Exactly solvable pieces for the mixed-spin (1/2, 3/2) Heisenberg model on a bond-depleted kagome lattice, J = (−3/4, 1, −1/3)

Spins 1/2 (A sites) and 3/2 (B sites) sit on an infinite kagome lattice with 1/6 of its bonds removed. Its 2D cell has nine sites (A1 to A3, B1 to B6), and B5(−1,1) is B5 shifted by (−1,1) cells. Each cell's 15 bonds form three symmetry classes:
class 1, J₁ = −3/4: A1–B1, A1–B5(−1,1), A2–B4(1,0), A2–B6, A3–B2(0,−1), A3–B3 (making three-site paths)
class 2, J₂ = 1: A1–B3, A1–B4, A2–B1, A2–B2, A3–B5, A3–B6 (making three-site paths)
class 3, J₃ = −1/3: B1–B2, B3–B4, B5–B6 (making dimers)
H = Σ J Sᵢ·Sⱼ counts each bond once, with ħ = 1. Bound the ground-state energy per site, e.

Decimal bounds are rounded outwards (lower ones down, upper ones up). Gaps and percentages come from the printed numbers.

Let cₖ be the mean of ⟨S·S⟩ over class k. The classes have 2/3, 2/3 and 1/3 bonds per site, so e = −(1/2)c₁ + (2/3)c₂ − (1/9)c₃. An operator inequality on a small piece, averaged over its symmetry copies, constrains c₁, c₂ and c₃ in any state. Minimizing e under such constraints gives a lower bound. A piece's sites are numbered as listed, and a sum of spins shares its letter with its quantum number.

Single bonds allow −5/4 ≤ c₁, c₂ ≤ 3/4 for spins 1/2 and 3/2 and −15/4 ≤ c₃ ≤ 9/4 for spins 3/2 and 3/2, so e ≥ −35/24, with the optimum c = (3/4, −5/4, 9/4).

Stars.
(a) On the two-arm star {A1, B3, B4}, K = S₂+S₃ and T = S₁+K give S₁·K = (1/2)T(T+1) − (1/2)K(K+1) − 3/8, with minimum −2 at (K, T) = (3, 5/2) (next −3/2 at (2, 3/2), then −1 at (1, 1/2)). Its two bonds of class 2 give 2c₂ ≥ −2, which the last optimum's −5/2 violates.
By c₁ ≤ 3/4, c₃ ≤ 9/4 and (a), e = (1/2)(−c₁) + (1/9)(−c₃) + (1/3)(2c₂) ≥ −3/8 − 1/4 − 2/3 = −31/24, now at c = (3/4, −1, 9/4).

Simplices gain nothing, as c = (3/4, −1, 9/4) still satisfies the one inequality kept for these pieces: 2c₂ + c₃ ≥ −15/4, from equal weights on the triangle {A2, B1, B2}.

Pieces with weighted inner bonds.
(b) On the triangle {A1, B3, B4}, K = S₂+S₃ and T = S₁+K give 6S₁·K + S₂·S₃ = 3T(T+1) − (5/2)K(K+1) − 6, with minimum −39/4 at (K, T) = (2, 3/2) and (3, 5/2) (next −35/4 at (1, 1/2), then −15/4 at (0, 1/2)). Its bonds 1–2, 1–3 (class 2) and 2–3 (class 3), counted with their weights, give 12c₂ + c₃ ≥ −39/4, which the last optimum's −39/4 just meets.
They gain nothing, as c = (3/4, −1, 9/4) still satisfies all 20 inequalities kept for these pieces. The others aren't listed here.

Trial states give upper bounds.
Point the spins in a plane, with A1 at 0°, A2 at 120°, A3 at 240°, B1 at 330°, B2 at 330°, B3 at 210°, B4 at 210°, B5 at 90°, B6 at 90°, and turn them by 240° and 120° per cell along the two axes. Then c₁ = (3/4)cos 30°, c₂ = (3/4)cos 150° and c₃ = (9/4)cos 0°, so e ≤ −1.0077.
Put A3, B1, B2, B3 and B4 down and A1, A2, B5 and B6 up in every cell. Then 2 of 6, 6 of 6 and 0 of 3 bonds are antiparallel, so c = (1/4, −3/4, 9/4) and e ≤ −7/8 = −0.875.
On each antiparallel bond of class 2, with i up and j down, now apply exp(−2iθ SˣᵢSʸⱼ), and write s = sin θ, u = cos θ. These gates commute, and a partner of spin S shortens a site's mean spin by u^(2S). Summing 2S over a site's partners gives m = 6 (A1, A2, A3) and 1 (B1, B2, B3, B4, B5, B6). With g = uᵐ⁻¹, a gated bond's ⟨S·S⟩ is multiplied by gᵢgⱼ + s(gᵢ + gⱼ), and any other's by u^(2S) for each partner that its ends don't share:
  c₁ = (1/4)u⁷
  c₂ = −(3/4)u⁵ − (3/4)s − (3/4)su⁵
  c₃ = 9/4
At s = 0.26, c ≈ (0.1957, −0.9883, 2.25) and e ≤ −1.0067.
Or isolate the triangles {A1, B3, B4}, {A2, B1, B2} and {A3, B5, B6}, repeated in every cell. Rotation-averaged ground states make all other bonds vanish. On {A1, B3, B4}, K = S₂+S₃ and T = S₁+K give S₁·K − (1/3)S₂·S₃ = (1/2)T(T+1) − (2/3)K(K+1) + 7/8, with minimum −11/4 at (K, T) = (3, 5/2). So e ≤ (−3 × 11/4)/9 = −11/12 < −0.9166.

Each row keeps the pieces above it, except in the last column. Gaps run from the exact fractions above to the −1.0077 of the coplanar state, relative to its magnitude.
pieces added | inequalities kept for these pieces (the strongest for each left side) | e ≥ | gap | e ≥ from these and single bonds
single bonds | 6 | −1.4584 | 45% | −1.4584
stars | 8 | −1.2917 | 28% | −1.2917
simplices | 1 | −1.2917 | 28% | −1.4584
pieces with weighted inner bonds | 20 | −1.2917 | 28% | −1.2917
The last column also rests on:
  for pieces with weighted inner bonds, e = (1/2)(−c₁) + (1/6)(−c₃) + (1/18)(12c₂ + c₃) ≥ −3/8 − 3/8 − 13/24 = −31/24
Of the inequalities kept in all rows together, 26 aren't printed above, as no bound in the table needs them.

So −1.2917 ≤ e ≤ −1.0077. The coplanar state, with c ≈ (0.6495, −0.6495, 2.25), leaves slack 0.1005 in c₁ ≤ 3/4, 0 in c₃ ≤ 9/4 and 0.7010 in (a). Multiplied by 1/2, 1/9 and 1/3, that is 18%, 0% and 82% of the gap of 0.2840. With e ≤ −1.0077, single bonds and the lettered inequalities force c₁ ≥ 0.182; −1.000 ≤ c₂ ≤ −0.574; c₃ ≥ 0.546.